The ground-state spin of spins 1 on a triangle between two hexagons

All 15 sites have spin s = 1. H = Σ J Sᵢ·Sⱼ over 24 bonds:
J = 4 on 1–6, 2–3, 2–13, 4–5, 4–14, 6–15, 7–12, 8–9, 8–13, 10–11, 10–14, 12–15
J = 1 on 1–3, 1–5, 3–5, 7–9, 7–11, 9–11
J = −1 on 1–2, 3–4, 5–6, 7–8, 9–10, 11–12
Without diagonalizing, which total spin from 0 to 15 has the least energy E(S)? M is the total Sᶻ.

Bounds are rounded outwards (lower ones down, upper ones up). Differences and the percentage come from the printed bounds.

Lieb–Mattis fails on the loop 1–3–5–1, with its 3 antiferromagnetic bonds. A best collinear state turns 3, 4, 6, 9, 10, 12, 13 down and frustrates 1–5, 5–6, 7–11, 11–12, for an energy −60 + 2×4 = −52 and |M| = 1. A matrix-product state certifies E(0) ≤ −75.404. Any sector with a lower bound above that is out.

Split H − 7M into solvable pieces, whose minima add up to a lower bound. S(A) sums the spins on the sites A, and a ⊗ b → c gives the sizes of two spins and of their sum. M′ is a piece's own M:
  −S₁·S₂ is least at 1 ⊗ 1 → 2: −1; likewise S₃·S₄, S₅·S₆, S₇·S₈, S₉·S₁₀ and S₁₁·S₁₂
  3.5 S₁·S₆ − 3.5M′ is least at 1 ⊗ 1 → 0: 3.5×(−2) − 3.5×0 = −7; likewise S₂·S₃, S₄·S₅, S₇·S₁₂, S₈·S₉ and S₁₀·S₁₁
  2.5 S₂·S₁₃ − 2.5M′ is least at 1 ⊗ 1 → 0: 2.5×(−2) − 2.5×0 = −5; likewise S₄·S₁₄, S₆·S₁₅, S₈·S₁₃, S₁₀·S₁₄ and S₁₂·S₁₅
  0.5 S₂·S(3,13) − M′ is least at 1 ⊗ 2 → 1: 0.5×(−3) − 1×1 = −2.5; likewise S₄·S(5,14), S₆·S(1,15), S₈·S(9,13), S₁₀·S(11,14) and S₁₂·S(7,15)
  S₁₃·S(2,8) is least at 1 ⊗ 2 → 1: −3; likewise S₁₄·S(4,10) and S₁₅·S(6,12)
  0.5 S(1,3,5)² − 2.5M′ is least at spin 2: 0.5×6 − 2.5×2 = −2; likewise S(7,9,11)²
Bonds in several pieces get their full J: 3.5 + 0.5 = 4 on 1–6; 2.5 + 1 + 0.5 = 4 on 2–13 (and bonds equivalent by symmetry). The pieces' fields total 3.5 + 2.5 + 1 = 7 on 1…12; 2×2.5 + 2×1 = 7 on 13, 14, 15. Subtract the squares' s(s+1) terms, 6. The sum is −6×1 − 6×7 − 6×5 − 6×2.5 − 3×3 − 2×2 − 6 = −112, so at M = S, E(S) ≥ −112 + 7S. That reaches −75.404 at S ≈ 5.23, and excludes S ≥ 6.

A moment bound minimizes ⟨H⟩ requiring only ⟨O†O⟩ ≥ 0 for spin polynomials O of a given degree (at degree 3, scalars and vectors on connected sites), and that S² acts as S(S+1) in the moments used. Optimality adds two facts about a sector's lowest state: ⟨[H, Sᵢ·Sⱼ×Sₖ]⟩ = 0, and ⟨[O, [H, O]]⟩ ≥ 0 for O = Σ c Sᵢ·Sⱼ. Certified bounds on E(S) (costs are for S = 0), with a dash where one wasn't run:
S | multiplets | degree 1 (19 moments, <0.1 s) ≥ | degree 2 (962, 3 s) ≥ | + optimality (962, 3 s) ≥ | + degree 3 (3183, 19 s) ≥ | trial ≤
0 | 83,097 | −108.991 | −76.478 | −76.297 | −75.764 | −75.404
1 | 227,475 | −108.147 | −75.720 | −75.542 | −75.028 | −74.511
2 | 315,420 | −106.454 | −74.109 | – | – | –
3 | 334,425 | −103.903 | −71.589 | – | – | –
4 | 295,659 | −100.484 | −67.970 | – | – | –
5 | 224,796 | −96.185 | −62.907 | – | – | –
The spins not listed are already excluded.

Degree 1 removes none; degree 2 removes S = 2 to 5; optimality removes none; degree 3 removes S = 1. E(0) is enclosed to 0.36 (0.48% of 75.404). So the ground state has S = 0, and not the collinear 1. The lowest level of another spin lies between −75.028 + 75.404 = 0.376 and −74.511 + 75.764 = 1.253 higher. In H − hM, no higher spin crosses before h = 0.376.

Uncertified, symmetrized ⟨Sᵢ·Sⱼ⟩ at S = 0 in the last relaxation (trial state in brackets), for one bond of each symmetry class: 0.49 (0.48) on 1–2, −0.61 (−0.57) on 1–3, −1.52 (−1.53) on 1–6, −1.36 (−1.35) on 2–13.